Three-index conditions on a few orbitals: singlet p-benzyne (C₆H₄), (6e, 6o)

The model geometry, chosen for the singlet, is planar D2h, with these bond lengths in Å: C1–C2, C1–C6, C3–C4, C4–C5 1.34; C2–C3, C5–C6 1.45; C2–H1, C3–H2, C5–H3, C6–H4 1.08. Angles: C6–C1–C2 124°, H1–C2–C1 126°. H is the Coulomb Hamiltonian of 6 electrons in the 6 natural orbitals of a ¹Ag CASSCF/def2-SVP solution, with 17 inner orbitals (5 ag, 3 b₃g, 5 b₁u, 4 b₂u) kept full. This finite model is defined by its integrals in double precision, and its lower bounds say nothing about the continuum.

Orbitals (D2h labels; main atomic weights):
1 (b₃u): π(C–C); C2/C3/C5/C6 2p 66%, C1/C4 2p 34%
2 (b₂g): π(C–C); C1/C4 2p 62%, C2/C3/C5/C6 2p 38%
3 (b₁g): π(C2–C3, C5–C6); C2/C3/C5/C6 2p 99%
4 (au): π*(C2–C3, C5–C6); C2/C3/C5/C6 2p 99%
5 (b₃u): π*(C–C); C1/C4 2p 66%, C2/C3/C5/C6 2p 33%
6 (b₂g): π*(C–C); C2/C3/C5/C6 2p 62%, C1/C4 2p 38%

The determinant Φ with occupations |222000⟩ lies at −229.0942 hartree. E is H's lowest singlet eigenvalue, in millihartree (mEh) from there, and −E will be called the correlation energy. On which orbitals must T1 and T2′ be imposed to mend the DQG lower bound?

Energy bounds are rounded outwards (lower ones down, upper ones up). The gaps and percentages that follow come from the printed numbers.

⟨H⟩ is linear in the one- and two-electron density matrices (the moments), so its minimum under conditions that every state obeys is a lower bound, here certified in interval arithmetic. The minimizing moments are called the optimum. With annihilators a, occupations n = a†a and their total N, ⟨B†B⟩ ≥ 0 for any linear combination B of monomials aa (D), a†a† (Q) or a†a (G). For aaa (T1) or a†aa (T2), the three-electron terms cancel in ⟨B†B + BB†⟩ ≥ 0. T2′ is ⟨B†B + CC†⟩ ≥ 0, where C is of type a†aa and B adds single annihilators to it. The moments are spin-invariant, and obey the sum rules ⟨X(N − 6)⟩ = ⟨XS_z⟩ = 0 for X = 1 or a†a.

Full CI (52 ¹Ag functions) gives a state Ψ with the leading weights |222000⟩ 0.888, |211110⟩ 0.031, |220200⟩ 0.028, |202020⟩ 0.014, |121101⟩ 0.013, |112011⟩ 0.011 and occupations 1.963, 1.917, 1.890, 0.114, 0.082, 0.035. Ψ proves E ≤ −74.153 and is numerically exact, so a lower bound's gap to that is its own slack. DQG gives E ≥ −85.93 in 0.05 s, a gap of 11.777 mEh, or 16% of the correlation energy.

Restricted to k orbitals, T1 and T2′ are matrices with one row for each operator, or k(2k² − k + 1) spin-adapted rows. The DQG optimum, with (uncertified) occupations 1.952, 1.906, 1.882, 0.123, 0.091, 0.046, violates them by over 10⁻⁵ on 3 of the 15 pairs, 18 of the 20 triples and 15 of the 15 quadruples of orbitals. An eigenvalue is the least value of a condition's mean square over B with coefficients of norm 1. Each line below adds the conditions on one of the most violated sets to DQG, or on all sets of a size at once, as separate matrices.
orbitals | rows | lowest eigenvalue | E ≥ | DQG gap closed
{1,6} | 14 | −0.0049 | −85.84 | 0.8%
{5,6} | 14 | −0.0018 | −85.92 | 0.1%
{2,4,6} | 48 | −0.011 | −85.32 | 5.2%
{1,3,5} | 48 | −0.010 | −85.37 | 4.8%
{3,5,6} | 48 | −0.0090 | −85.37 | 4.8%
{1,2,5,6} | 116 | −0.015 | −83.27 | 23%
{1,3,4,6} | 116 | −0.012 | −84.21 | 15%
{1,2,4,6} | 116 | −0.011 | −84.51 | 12%
{2,4,5,6} | 116 | −0.011 | −85.08 | 7.2%
all pairs | 210 | – | −85.83 | 0.8%
all triples | 960 | – | −84.23 | 14%
all quadruples | 1740 | – | −81.17 | 40%

Now grow the best of those quadruples, 1, 2 [π(C–C)] and 5, 6 [π*(C–C)], by adding each time the orbital that exposes the lowest eigenvalue. The DQG optimum violates T1 on the set. Take B₁ = a₆↓a₆↑a₅↑, B₂ = a₅↑a₁↓a₁↑ and B₃ = a₅↑a₂↓a₂↑ (braces are anticommutators).
rounded mean of | Ψ | DQG
{B₁†, B₁} = n₅↑n₆↑n₆↓ + (1−n₅↑)(1−n₆↑)(1−n₆↓) = 1 − n₅↑ − n₆↑ − n₆↓ + n₅↑n₆↑ + n₅↑n₆↓ + n₆↑n₆↓ | 0.9359 | 0.9483
{B₂†, B₂} = n₁↑n₁↓n₅↑ + (1−n₁↑)(1−n₁↓)(1−n₅↑) | 0.0353 | 0.0256
{B₃†, B₃} = n₂↑n₂↓n₅↑ + (1−n₂↑)(1−n₂↓)(1−n₅↑) | 0.0063 | 0.0047
{B₁†, B₂} = [n₅↑ + (1−n₅↑)]a†₆↑a†₆↓a₁↓a₁↑ = a†₆↑a†₆↓a₁↓a₁↑ | −0.0415 | −0.0169
{B₁†, B₃} = [n₅↑ + (1−n₅↑)]a†₆↑a†₆↓a₂↓a₂↑ = a†₆↑a†₆↓a₂↓a₂↑ | −0.0355 | −0.0675
{B₂†, B₃} = [n₅↑ + (1−n₅↑)]a†₁↑a†₁↓a₂↓a₂↑ = a†₁↑a†₁↓a₂↓a₂↑ | 0.0083 | 0.0124
For B = B₁ − 4B₂ + 10B₃, the last column gives ⟨B†B + BB†⟩ = 0.9483 + 16×0.0256 + 100×0.0047 + 8×0.0169 − 20×0.0675 − 80×0.0124 = −0.3789, against 1.0887 in Ψ.
The DQG optimum violates T2′ on the set. Take B₁ = a†₆↓a₁↓a₁↑, B₂ = a†₆↓a₂↓a₂↑ and B₃ = a†₆↓a₅↓a₅↑.
rounded mean of | Ψ | DQG
{B₁†, B₁} = n₁↑n₁↓(1−n₆↓) + (1−n₁↑)(1−n₁↓)n₆↓ = n₆↓ + n₁↑n₁↓ − n₁↑n₆↓ − n₁↓n₆↓ | 0.9677 | 0.9679
{B₂†, B₂} = n₂↑n₂↓(1−n₆↓) + (1−n₂↑)(1−n₂↓)n₆↓ | 0.9293 | 0.9393
{B₃†, B₃} = n₅↑n₅↓(1−n₆↓) + (1−n₅↑)(1−n₅↓)n₆↓ | 0.0288 | 0.0175
{B₁†, B₂} = [(1−n₆↓) + n₆↓]a†₁↑a†₁↓a₂↓a₂↑ = a†₁↑a†₁↓a₂↓a₂↑ | 0.0083 | 0.0124
{B₁†, B₃} = [(1−n₆↓) + n₆↓]a†₁↑a†₁↓a₅↓a₅↑ = a†₁↑a†₁↓a₅↓a₅↑ | −0.0408 | −0.0709
{B₂†, B₃} = [(1−n₆↓) + n₆↓]a†₂↑a†₂↓a₅↓a₅↑ = a†₂↑a†₂↓a₅↓a₅↑ | −0.1211 | −0.1166
For B = B₁ + 2B₂ + 14B₃, the last column gives ⟨B†B + BB†⟩ = 0.9679 + 4×0.9393 + 196×0.0175 + 4×0.0124 − 28×0.0709 − 56×0.1166 = −0.3101, against 2.4389 in Ψ. With 116 rows on {1,2,5,6} (0.06 s), E ≥ −83.27: 23% of the DQG gap is closed.

Adding orbital 3 or 4 would expose an eigenvalue of −0.0088 or −0.0082, so 3 [π(C2–C3, C5–C6)] is next. The previous optimum violates T1 on the enlarged set. Take B₁ = a₆↑a₅↑a₃↑, B₂ = a₆↑a₃↑a₁↑ and B₃ = a₅↑a₃↑a₂↑.
rounded mean of | Ψ | optimum
{B₁†, B₁} = n₃↑n₅↑n₆↑ + (1−n₃↑)(1−n₅↑)(1−n₆↑) = 1 − n₃↑ − n₅↑ − n₆↑ + n₃↑n₅↑ + n₃↑n₆↑ + n₅↑n₆↑ | 0.0307 | 0.0283
{B₂†, B₂} = n₁↑n₃↑n₆↑ + (1−n₁↑)(1−n₃↑)(1−n₆↑) | 0.0052 | 0.0071
{B₃†, B₃} = n₂↑n₃↑n₅↑ + (1−n₂↑)(1−n₃↑)(1−n₅↑) | 0.0056 | 0.0069
{B₁†, B₂} = −[n₃↑n₆↑ − (1−n₃↑)(1−n₆↑)]a†₅↑a₁↑ = (1 − n₃↑ − n₆↑)a†₅↑a₁↑ | 0.0014 | 0.0038
{B₁†, B₃} = [n₃↑n₅↑ − (1−n₃↑)(1−n₅↑)]a†₆↑a₂↑ = −(1 − n₃↑ − n₅↑)a†₆↑a₂↑ | −0.0012 | −0.0042
{B₂†, B₃} = [n₃↑ + (1−n₃↑)]a†₁↑a†₆↑a₅↑a₂↑ = a†₁↑a†₆↑a₅↑a₂↑ | 0.0047 | 0.0072
For B = B₁ − 3B₂ + 3B₃, the last column gives ⟨B†B + BB†⟩ = 0.0283 + 9×0.0071 + 9×0.0069 − 6×0.0038 − 6×0.0042 − 18×0.0072 = −0.0233, against 0.0277 in Ψ.
The previous optimum violates T2′ on the enlarged set. Take B₁ = a†₁↓a₅↑a₃↑ and B₂ = a†₃↓a₅↑a₁↑.
rounded mean of | Ψ | optimum
{B₁†, B₁} = (1−n₁↓)n₃↑n₅↑ + n₁↓(1−n₃↑)(1−n₅↑) = n₁↓ − n₁↓n₃↑ − n₁↓n₅↑ + n₃↑n₅↑ | 0.0337 | 0.0329
{B₂†, B₂} = n₁↑(1−n₃↓)n₅↑ + (1−n₁↑)n₃↓(1−n₅↑) | 0.0082 | 0.0015
{B₁†, B₂} = −[n₅↑ + (1−n₅↑)]a†₃↑a†₃↓a₁↓a₁↑ = −a†₃↑a†₃↓a₁↓a₁↑ | −0.0093 | −0.0139
In the last column the cross term's size exceeds the Cauchy–Schwarz limit √(0.0329×0.0015) = 0.0070. For B = B₁ + 2B₂, ⟨B†B + BB†⟩ = 0.0329 + 4×0.0015 − 4×0.0139 = −0.0167, against 0.0293 in Ψ. With 230 rows on {1,2,3,5,6} (0.1 s), E ≥ −80.96: 42% of the DQG gap is closed.

Orbital 4 [π*(C2–C3, C5–C6)] comes last. The previous optimum violates T1 on the enlarged set. Take B₁ = a₆↓a₄↑a₁↑, B₂ = a₅↓a₄↑a₂↑ and B₃ = a₄↓a₄↑a₃↑.
rounded mean of | Ψ | optimum
{B₁†, B₁} = n₁↑n₄↑n₆↓ + (1−n₁↑)(1−n₄↑)(1−n₆↓) = 1 − n₁↑ − n₄↑ − n₆↓ + n₁↑n₄↑ + n₁↑n₆↓ + n₄↑n₆↓ | 0.0082 | 0.0097
{B₂†, B₂} = n₂↑n₄↑n₅↓ + (1−n₂↑)(1−n₄↑)(1−n₅↓) | 0.0048 | 0.0081
{B₃†, B₃} = n₃↑n₄↑n₄↓ + (1−n₃↑)(1−n₄↑)(1−n₄↓) | 0.0057 | 0.0031
{B₁†, B₂} = [n₄↑ + (1−n₄↑)]a†₁↑a†₆↓a₅↓a₂↑ = a†₁↑a†₆↓a₅↓a₂↑ | 0.0036 | 0.0058
{B₁†, B₃} = [n₄↑ + (1−n₄↑)]a†₁↑a†₆↓a₄↓a₃↑ = a†₁↑a†₆↓a₄↓a₃↑ | 0.0031 | 0.0055
{B₂†, B₃} = [n₄↑ + (1−n₄↑)]a†₂↑a†₅↓a₄↓a₃↑ = a†₂↑a†₅↓a₄↓a₃↑ | −0.0016 | −0.0050
For B = B₁ − B₂ − B₃, the last column gives ⟨B†B + BB†⟩ = 0.0097 + 0.0081 + 0.0031 − 2×0.0058 − 2×0.0055 − 2×0.0050 = −0.0117, against 0.0021 in Ψ.
The previous optimum violates T2′ on the enlarged set. Take B₁ = a†₄↓a₄↑a₃↑, B₂ = a†₄↓a₆↑a₁↑ and B₃ = a†₄↓a₅↑a₂↑.
rounded mean of | Ψ | optimum
{B₁†, B₁} = n₃↑n₄↑(1−n₄↓) + (1−n₃↑)(1−n₄↑)n₄↓ = n₄↓ + n₃↑n₄↑ − n₃↑n₄↓ − n₄↑n₄↓ | 0.0279 | 0.0270
{B₂†, B₂} = n₁↑(1−n₄↓)n₆↑ + (1−n₁↑)n₄↓(1−n₆↑) | 0.0078 | 0.0101
{B₃†, B₃} = n₂↑(1−n₄↓)n₅↑ + (1−n₂↑)n₄↓(1−n₅↑) | 0.0087 | 0.0077
{B₁†, B₂} = [(1−n₄↓) + n₄↓]a†₃↑a†₄↑a₆↑a₁↑ = a†₃↑a†₄↑a₆↑a₁↑ | 0.0045 | 0.0047
{B₁†, B₃} = [(1−n₄↓) + n₄↓]a†₃↑a†₄↑a₅↑a₂↑ = a†₃↑a†₄↑a₅↑a₂↑ | −0.0075 | −0.0104
{B₂†, B₃} = [(1−n₄↓) + n₄↓]a†₁↑a†₆↑a₅↑a₂↑ = a†₁↑a†₆↑a₅↑a₂↑ | 0.0047 | 0.0072
For B = B₁ − B₂ + 2B₃, the last column gives ⟨B†B + BB†⟩ = 0.0270 + 0.0101 + 4×0.0077 − 2×0.0047 − 4×0.0104 − 4×0.0072 = −0.0119, against 0.0127 in Ψ. With 402 rows on {1,2,3,4,5,6} (0.2 s), E ≥ −74.620: 96% of the DQG gap is closed, and 0.467 mEh (0.63% of the correlation energy) is left.

Leaving one orbital out loses part of the full gain, from DQG to T1 and T2′ on all orbitals:
orbital | occupation in Ψ | E ≥ | share of the full gain lost
1 [π(C–C)] | 1.963 | −81.89 | 64%
2 [π(C–C)] | 1.917 | −81.64 | 62%
3 [π(C2–C3, C5–C6)] | 1.890 | −80.89 | 55%
4 [π*(C2–C3, C5–C6)] | 0.114 | −80.96 | 56%
5 [π*(C–C)] | 0.082 | −81.66 | 62%
6 [π*(C–C)] | 0.035 | −82.06 | 66%